A Delsarte–Yudin test of an eigenspace embedding of the block graph of a Steiner system S(2, 3, 27) with all antipodes as a ground state of 1/r³ on S²⁵

N = 234 classical particles lie on the unit sphere in ℝ²⁶, and r is the chord between two. The energy E sums 1/r³ over all 27261 pairs, and E₀ is its minimum. The candidate is the vertices of the block graph of a Steiner system S(2, 3, 27), which is distance-regular with intersection array {36, 20; 1, 9}, projected on the eigenspace 9 of its adjacency matrix and normalized, together with their negatives.

Bounds are rounded outwards (lower ones down, upper ones up). Unlike other decimals, differences from a bound (also as percentages) use its printed value.

A vertex has 36, 80 others at graph distances 1, 2. The eigenvalue equation for the inner products t_i at distance i reads 36t₁ = 9, 1 + 15t₁ + 20t₂ = 9t₁, so they are 1/4, −1/8. Their squares sum to 9/2 over all vertices, which confirms the dimension 117/(9/2) = 26. The negatives repeat each count with the opposite sign.

With t = x·y = 1 − r²/2, a pair has f(t) = 1/(2 − 2t)^(3/2). The zonal polynomials of S²⁵ are P₁ = t, P₂ = (26t² − 1)/25, P₃ = (28t³ − 3t)/25, P₄ = (280t⁴ − 56t² + 1)/225, … Decimals are calculated from unrounded values, and then rounded.
t | partners n | f | P₂ | P₃ | P₄
−1 | 1 | 0.125 | 1 | −1 | 1
−1/4 | 36 | 0.2529822 | 1/40 | 1/80 | −1/160
−1/8 | 80 | 0.2962963 | −19/800 | 41/3200 | 11/12800
1/8 | 80 | 0.4319594 | −19/800 | −41/3200 | 11/12800
1/4 | 36 | 0.5443311 | 1/40 | −1/80 | −1/160
So E/N = ½ Σ n f = 43.54437. The candidate's structure factors S_k = 1 + Σ n P_k are S₁ = 0, S₂ = 0, S₃ = 0, S₄ = 27/16, so it's a 3-design. Any configuration's S_k are sums of squares, and for h = Σ c_k P_k,
2E/N = 234c₀ − h(1) + Σ n (f − h) + Σ_(k≥1) c_k S_k.
A bound needs h ≤ f and c₁, c₂, … ≥ 0.

In an ideal 3-design, the 233 partners would have Σt = −1, Σt² = 8, Σt³ = −1. Gauss quadrature puts them at the roots of 207t² + 25t − 7, that is at −0.2539, 0.1332, with weights 82.74, 150.26. Let h touch f nearby. The divided differences of f at −1/4, −1/4, 1/7, 1/7 are
order 0: 0.2529822, 0.2529822, 0.4455282, 0.4455282
order 1: 0.3035787, 0.490117, 0.7796743
order 2: 0.474825, 0.7370549
order 3: 0.6674944
Newton's products expand as
t + 1/4 = 1/4 + P₁
(t + 1/4)² = 21/208 + (1/2) P₁ + (25/26) P₂
(t + 1/4)²(t − 1/7) = 1/208 + (11/112) P₁ + (125/364) P₂ + (25/28) P₃
So h = 0.380025 + 0.6065486 P₁ + 0.6857845 P₂ + 0.5959772 P₃. The slack f − h = (t + 1/4)²(t − 1/7)² f⁽⁴⁾(ξ)/24 is nonnegative, like every derivative of f. Hence E₀/N ≥ (234c₀ − h(1))/2 ≈ (234 × 0.380025 − 2.268335)/2, and
43.328 ≤ E₀/N ≤ 43.545.

These bounds differ by 0.217, which is 19% of the 1.15 saved over random positions. Of the slack, 60.7% comes from t = −1, 13.8% from t = −1/8, 0.7% from t = 1/8 and 24.8% from t = 1/4.

Lower degrees give 40.9 (degree 1, contacts at −0.004) and 42.1 (degree 2, contacts at −1, 0.03).